Density-matrix conditions for an icosahedron in the Hubbard model

The 12 sites have one orbital each, and the 30 bonds are 1–2–…–7, 8–9–10–11–12, 1–6, 1–8, 1–9, 1–12, 2–6, 2–7, 2–9, 3–7, 3–9, 3–10, 4–7, 4–10, 4–11, 5–7, 5–11, 5–12, 6–12, 8–10, 8–11 and 8–12. The Hamiltonian is H = −t Σ hᵢⱼ + U Σ nᵢ↑nᵢ↓, where hᵢⱼ = Σσ (c†ᵢσ cⱼσ + h.c.) hops along a bond. Here t = −1 and U = 4, so energies are in units of |t|.

We bound E₀, the lowest energy of this finite lattice model with 11 electrons and any spin, by minimizing ⟨H⟩ under conditions that every two-electron density matrix obeys. The dual solutions are verified in interval arithmetic.

Bounds are rounded outwards (lower ones down, upper ones up). Gaps, gains and their percentages come from the printed numbers.

The one-electron levels are −2.236 (three times), −1 (five times), 2.236 (three times) and 5, so 11 free electrons leave an open shell, with five in the five orbitals at −1. The best determinant found gives E₀ ≤ −10.598 and a Lanczos vector of spin 5/2 over 731,808 determinants gives E₀ ≤ −11.924, a correlation energy of 1.326.

Averaged over spin rotations and the 120 permutations of the sites that preserve H, the one- and two-electron density matrices have 86 distinct entries, which fix ⟨H⟩ and are tied by ⟨Σnᵢ⟩ = 11 and ⟨c†c(Σnᵢ − 11)⟩ = 0. Condition D asks for ⟨A†A⟩ ≥ 0 for every combination A of products cc, which gives blocks of 78 singlet and 66 triplet pairs. Alone, it lets all 55 electron pairs take the ground state of two electrons with the one-body terms divided by 10. That energy is at least −0.4124 for a singlet and −0.4473 for a triplet, so E₀ ≥ 55×(−0.4473) = −24.6015. This puts 3.67 electrons in one orbital.

Q does the same for c†c†, and G for c†c less a constant, with 144 charge and 144 spin operators. T1 and T2 ask for ⟨A†A + AA†⟩ ≥ 0 with A made of ccc or of c†cc, in which three-electron terms cancel. Here their terms lie on at most two sites or on one of the 80 connected triples. Symmetry splits the blocks further.

conditions | largest block | seconds | E₀ ≥ | gap/correlation energy
DQ | 18 | 0.2 | −15.393 | 262%
DG | 24 | 0.4 | −13.564 | 124%
DQG | 24 | 0.5 | −13.474 | 117%
DQG + T1 | 41 | 0.9 | −13.363 | 109%
DQG + T2 terms within a bond | 30 | 0.6 | −13.474 | 117%
DQG + T2 terms on any two sites | 66 | 1 | −13.474 | 117%
DQG + T1 + T2 | 126 | 4.0 | −13.229 | 98%
DQG at Sᶻ = ½, without the spin average | 47 | 2.4 | −13.434 | 114%

The optima found violate the missing conditions by these lowest eigenvalues, for A with a unit vector of coefficients over distinct products of spin orbitals.

optimum | Q (singlet, triplet) | G (charge, spin) | T1 (spin ½, 3/2) | T2 (spin ½, 3/2)
D | −2.7, −0.83 | −7.3, −1.2 | −1.7, −0.68 | −5.1, −0.96
DQ | imposed | −0.35, −0.47 | −0.093, −0.025 | −0.45, −0.48
DG | −0.087, −0.018 | imposed | −0.068, ≥ 0 | −0.087, −0.018
DQG | imposed | imposed | −0.037, ≥ 0 | −0.083, −0.027
DQG + T1 | imposed | imposed | imposed | −0.016, −0.013

A most violated T2 operator at the DQG optimum has 0%, 32% and 68% of its weight on one, two and three sites. Of the 0.245 that T1 and T2 gain together, T1 alone brings 45% and T2 within bonds 0%. Taking one block out of DQG lowers its unrounded bound by 0.351 for G's spin block, 0.232 for D's singlets, 0.089 for Q's singlets, 0.035 for G's charge block and 0.031 for D's triplets, and by under 0.001 for Q's triplets. Some of the uncertified optimal moments compare with the symmetry-averaged trial state's as follows.

moment | DQ | DQG | all five | trial state
⟨n₁↑n₁↓⟩ | 0.029 | 0.062 | 0.070 | 0.103
⟨h₁₂⟩ | −0.560 | −0.548 | −0.553 | −0.562
⟨S₁·S₂⟩ | −0.196 | −0.081 | −0.079 | −0.012
natural occupation 5 | 1.000 | 0.995 | 0.993 | 1.002
natural occupation 6 | 1.000 | 0.995 | 0.993 | 1.002
natural occupation 7 | 1.000 | 0.995 | 0.993 | 1.002

As the electron number N varies, the first three rungs give these lower bounds.

N | best determinant | trial spin | E₀ ≤ | DQ | DG | DQG | last gap/correlation energy
7 | −11.145 | 1/2 | −12.117 | −13.689 | −12.945 | −12.845 | 75%
8 | −11.708 | 0 | −12.347 | −14.352 | −13.476 | −13.301 | 149%
9 | −11.532 | 1/2 | −12.485 | −14.927 | −13.835 | −13.608 | 118%
10 | −11.183 | 0 | −12.434 | −15.324 | −13.919 | −13.707 | 102%
11 | −10.598 | 5/2 | −11.924 | −15.393 | −13.564 | −13.474 | 117%
12 | −9.564 | 0 | −10.910 | −14.638 | −12.624 | −12.334 | 106%
13 | −7.655 | 1/2 | −9.087 | −13.152 | −11.111 | −10.693 | 112%